Building a superpotential for a power plus a logarithm, one function at a time

In the continuum in three dimensions, H = −∇² + V(r) (ħ = 1, mass ½), with V(r) = r² + ln r. Bound the lowest level E with ℓ = 0 and with ℓ = 1 by factorizing H. Errors are relative to the kinetic energy.

Bounds are rounded outwards (lower ones down, upper ones up). Errors come from the printed numbers, unless stated otherwise.

For ℓ = 0 and any φ(r), let A = d/dr − 1/r + φ. On reduced radial functions H = A†A + L, where L = V + φ′ + 2φ/r − φ², so E ≥ inf L (Barta), as A†A ≥ 0. If the solution of Au = 0 has a finite norm and energy, it gives the upper bound ⟨L⟩. Maximizing inf L is a convex problem. Of 33 candidate terms, each step adds the one that does best and can be rounded and proved in interval arithmetic, with near ties going to the shorter formula. A few of the others, picked by rank, are compared with it, using unrounded and uncertified optima. The tables give each step's bounds, L at a few radii, and the time to round and prove the lower bound. Errors are measured from the middle of the node count's interval.

1. Alone, √r leaves an error of 24%. Using √(0.2 + r) instead would make it 1.3 times as large, and using a constant instead would make it 2.5 times as large. With φ = 1.2√r, L = 3/√r − 1.44r + r² + ln r ≥ 2.55, tightest at r ≈ 0.98. Here u = r exp(−0.8r^(3/2)).
2. Adding r removes 98% of the error. That gain would be 95% as large with r/√(25 + r²), under 1% with √(5 + r) and under 1% with 1/r. With φ = 0.41√r + 0.8146r, L = 1.025/√r + 2.4438 − 0.1681r − 0.667972r^(3/2) + 0.33642684r² + ln r ≥ 2.9638, tightest at r ≈ 0.47 and 1.5. Here u = r exp(−41r^(3/2)/150 − 0.4073r²).
3. Adding r/√(0.25 + r²) removes 43% of the error. That gain would be 94% as large with r e^(−2r), under 1% with √(2 + r) and under 1% with 1/r. With φ = 0.32√r + 0.847r + 0.0625r/√(0.25 + r²), L = 0.8/√r + 2.541 − 0.1024r − 0.54208r^(3/2) + 0.282591r² + ln r + 0.1875/√(0.25 + r²) − 0.04r^(3/2)/√(0.25 + r²) − 0.105875r²/√(0.25 + r²) − 0.00390625r²/(0.25 + r²) − 0.0625r²/(0.25 + r²)^(3/2) ≥ 2.967, tightest at r ≈ 0.34 and 1.3.
4. Adding r/(25 + r²) removes 84% of the error. That gain would be 92% as large with r e^(−0.2r). With φ = 0.302√r + 0.916r + 0.07974r/√(0.25 + r²) − 1.7057r/(25 + r²), φ′ = 0.151/√r + 0.916 + 0.15948/(1 + 4r²)^(3/2) + 1.7057(5 + r)(r − 5)/(25 + r²)² and L ≥ 2.97057, tightest at r ≈ 0.28, 0.81 and 1.5.

A validated node count gives 2.97124183 < E < 2.97124184, with a kinetic energy near 1.77.
step | lower | error | upper | error | L(0.2) | L(0.57) | L(0.99) | L(1.5) | L(2) | time
1 | 2.55 | 24% | 3.037 | 3.7% | 4.85 | 2.92 | 2.56 | 2.94 | 3.93 | 6 ms
2 | 2.9638 | 0.42% | 2.971266 | 0.0014% | 3.0464 | 2.9654 | 2.9692 | 2.9638 | 2.9819 | 20 ms
3 | 2.967 | 0.24% | 2.971260 | 0.0010% | 2.9799 | 2.9691 | 2.9686 | 2.9684 | 2.9906 | 50 ms
4 | 2.97057 | 0.038% | 2.97124249 | 0.000037% | 2.97473 | 2.97105 | 2.97065 | 2.97058 | 2.97127 | 0.1 s

Refitting without one term multiplies the final unrounded error by ∞ (√r), 76 (r), 8.5 (r/√(0.25 + r²)) and 6.3 (r/(25 + r²)). At step 4 the dual optimum (uncertified), the lowest-energy distribution that these terms can't rule out, puts probabilities 0.0899, 0.5659, 0.3434 and 0.0008 at r ≈ 0.2782, 0.8028, 1.605 and 4.576. Its ⟨r⟩ ≈ 1.03 and ⟨V⟩ ≈ 1.20 compare with the true 1.03 and 1.20.

For ℓ = 1, L = V + φ′ + 4φ/r − φ².

1. Alone, √r leaves an error of 16%. Using √(0.5 + r) instead would make it 1.3 times as large, and using a constant instead would make it 2.3 times as large. With φ = 1.3√r, L = 5.85/√r − 1.69r + r² + ln r ≥ 4.87, tightest at r ≈ 1.4. Here u = r² exp(−13r^(3/2)/15).
2. Adding r removes 99% of the error. That gain would be 91% as large with r e^(−r). With φ = 0.272√r + 0.8898r, L = 1.224/√r + 4.449 − 0.073984r − 0.4840512r^(3/2) + 0.20825596r² + ln r ≥ 5.3215, tightest at r ≈ 1.7. Here u = r² exp(−68r^(3/2)/375 − 0.4449r²).
3. Adding r e^(−r²) removes 78% of the error. That gain would be 93% as large with r/√(0.25 + r²). With φ = 0.252√r + 0.90505r + 0.0132r e^(−r²), L = 1.134/√r + 4.52525 − 0.063504r − 0.4561452r^(3/2) + 0.1808844975r² + ln r + 0.066e^(−r²) − 0.0066528r^(3/2) e^(−r²) − 0.05029332r²e^(−r²) − 0.00017424r²e^(−2r²) ≥ 5.32377, tightest at r ≈ 1.1 and 2.1.

A validated node count gives 5.32440716 < E < 5.32440717, with a kinetic energy near 2.76.
step | lower | error | upper | error | L(0.4) | L(0.94) | L(1.4) | L(1.9) | L(3) | time
1 | 4.87 | 16% | 5.404 | 2.9% | 7.82 | 5.27 | 4.87 | 5.28 | 8.41 | 6 ms
2 | 5.3215 | 0.11% | 5.3244146 | 0.00027% | 5.3493 | 5.3229 | 5.3227 | 5.3224 | 5.3914 | 20 ms
3 | 5.32377 | 0.023% | 5.32440793 | 0.000028% | 5.3380 | 5.32381 | 5.32400 | 5.32390 | 5.3458 | 80 ms

At step 3 the dual optimum (uncertified), the lowest-energy distribution that these terms can't rule out, puts probabilities 0.0531, 0.5734 and 0.3735 at r ≈ 0.7903, 1.074 and 2.050. Its ⟨r⟩ ≈ 1.42 and ⟨V⟩ ≈ 2.56 compare with the true 1.43 and 2.56.

These factorizations alone put the excitation energy between 2.3525 and 2.3539.